Replacing the long-range repulsion in an acyclic C₁₂H₁₄ hydrocarbon by a short-range lower bound

The molecule is C₁₂H₁₄, with the SMILES C=CC(=C)C=C(C=C)C(=C)C=C. Its 12 carbons, numbered in that order, have one π orbital each, and the 11 bonds are 1–2–3–4, 5–6–7–8, 9–10, 11–12, 3–5, 6–9 and 9–11. The Hamiltonian is H = −t Σ hᵢⱼ + U Σ nᵢ↑nᵢ↓ + Σ Vᵢⱼ(nᵢ − 1)(nⱼ − 1), where hᵢⱼ = Σσ (c†ᵢσ cⱼσ + h.c.) hops along a bond. Here t = 2.4 eV and U = 11.26 eV. The geometry is idealized as flat, with bonds of 1.4 Å and 120° angles; 1–2–3–5, 2–3–5–6, 3–5–6–9, 5–6–7–8, 5–6–9–10 and 6–9–11–12 are trans. The last sum has each pair of atoms once. At r Å apart, Vᵢⱼ is Ohno's form U/√(1 + (Ur/14.4)²) rounded to 0.01 eV, which at the shortest distances gives 7.59 eV at 1.40 Å, 5.25 eV at 2.425 Å and 4.68 eV at 2.80 Å.

E₀ is the lowest energy of this finite Pariser–Parr–Pople model with 12 π electrons. How much of the repulsion can a short-range model keep, while staying below it as an operator?

Bounds are rounded outwards (lower ones down, upper ones up), and the uniform repulsion W is rounded down. Errors come from the printed numbers.

Up to one-body terms the repulsion is ½Σᵢⱼ Vᵢⱼnᵢnⱼ, with Vᵢᵢ = U. Some of its rows are:
atom 1: 11.26, 7.59, 5.25, 4.68, 3.67, 2.87, 2.77, 2.20, 2.31, 1.95, 2.20, 1.82
atom 2: 7.59, 11.26, 7.59, 5.25, 5.25, 3.67, 3.28, 2.51, 2.87, 2.31, 2.77, 2.20
atom 3: 5.25, 7.59, 11.26, 7.59, 7.59, 5.25, 4.68, 3.28, 3.67, 2.87, 3.28, 2.51
atom 4: 4.68, 5.25, 7.59, 11.26, 5.25, 4.68, 5.25, 3.67, 3.28, 2.77, 2.77, 2.20
atom 5: 3.67, 5.25, 7.59, 5.25, 11.26, 7.59, 5.25, 3.67, 5.25, 3.67, 4.68, 3.28
atom 6: 2.87, 3.67, 5.25, 4.68, 7.59, 11.26, 7.59, 5.25, 7.59, 5.25, 5.25, 3.67

Put xᵢ = nᵢ − 1, so that Σxᵢ = 0; all eigenvalues below are on such neutral vectors. If V − W is positive semidefinite on them, dropping ½x·(V − W)x can only lower the energy. This is Onsager's argument, and it leaves the repulsion W and a one-body potential. The simpler model's ground state, tried in the full H, also gives an upper bound. A uniform on-site W can be as large as V's least eigenvalue, 1.756 eV, whose charge pattern is (0.04, −0.11, 0.28, −0.08, −0.36, 0.56, −0.27, 0.08, −0.51, 0.17, 0.28, −0.11). With W = 1.75 eV, the dropped term's mean in H's numerical ground state is spread over V's eigenvectors as follows.

eigenvalue v | ⟨x²⟩ along it | ½(v − 1.75)⟨x²⟩
1.756 | 0.6794 | 0.002
2.118 | 0.6450 | 0.119
2.531 | 0.6478 | 0.253
3.384 | 0.5712 | 0.467
3.805 | 0.5275 | 0.542
4.905 | 0.4781 | 0.754
6.166 | 0.1817 | 0.401
7.257 | 0.1631 | 0.449
9.483 | 0.1833 | 0.709
13.301 | 0.0564 | 0.326
20.558 | 0.0370 | 0.348

A small semidefinite program then chooses, for each of three ranges, a W that is positive semidefinite on neutral vectors and makes that mean nearly least, and V − W ⪰ 0 is checked exactly after rounding. The longest-ranged W is not shown. The table has each entry where some W isn't 0.

atom or pair | V | W on-site | W up to one bond
1 | 11.26 | 2.92 | 6.89
2 | 11.26 | 2.79 | 5.38
3 | 11.26 | 0.14 | 3.69
4 | 11.26 | 4.54 | 4.59
5 | 11.26 | 3.35 | 4.02
6 | 11.26 | 1.18 | 3.41
7 | 11.26 | 1.41 | 3.70
8 | 11.26 | 4.48 | 5.27
9 | 11.26 | 1.44 | 4.40
10 | 11.26 | 3.01 | 4.81
11 | 11.26 | 0.43 | 4.60
12 | 11.26 | 5.35 | 6.19
1–2 | 7.59 | 0 | 2.91
2–3 | 7.59 | 0 | 1.34
3–4 | 7.59 | 0 | 0.92
3–5 | 7.59 | 0 | 1.25
5–6 | 7.59 | 0 | 1.03
6–7 | 7.59 | 0 | 1.17
6–9 | 7.59 | 0 | 1.19
7–8 | 7.59 | 0 | 1.55
9–10 | 7.59 | 0 | 1.75
9–11 | 7.59 | 0 | 1.24
11–12 | 7.59 | 0 | 2.02

Each interacting model's energy is certified by Barta's inequality in Lieb's cone of spin-reflection-positive states, in about 7.7 s. The best determinant found, which breaks spin symmetry with |n↑ − n↓| up to 0.51, gives −22.256 eV, which is 1.969 eV above the last row's upper bound. Errors are measured from that bound, as shares of this correlation energy.

W | largest eigenvalue of V − W | dropped term's mean in H's state | Σ⟨nᵢ↑nᵢ↓⟩ in the simpler model | E₀ ≥ | E₀ ≤ | lower bound's error
none (Hartree) | 20.56 | 8.018 | 3.00 | −34.303 | −21.827 | 512%
uniform on-site | 18.81 | 4.370 | 2.59 | −29.417 | −23.167 | 264%
on-site | 18.20 | 2.895 | 2.34 | −27.614 | −23.586 | 172%
up to one bond | 12.83 | 1.506 | 2.25 | −25.881 | −24.042 | 84%
up to two bonds | 11.46 | 0.895 | 2.18 | −25.204 | −24.121 | 50%
all of V | 0.00 | 0.000 | 2.09 | −24.226 | −24.225 | –

Cutting V off in the fluctuations x, while keeping the one-body potential, isn't safe. Taking U alone or U and the bonds' Vᵢⱼ as W leaves least eigenvalues of −9.50 and −11.41 eV in V − W, and gives energies of about −13.812 and −28.608 eV, the first of which is above E₀.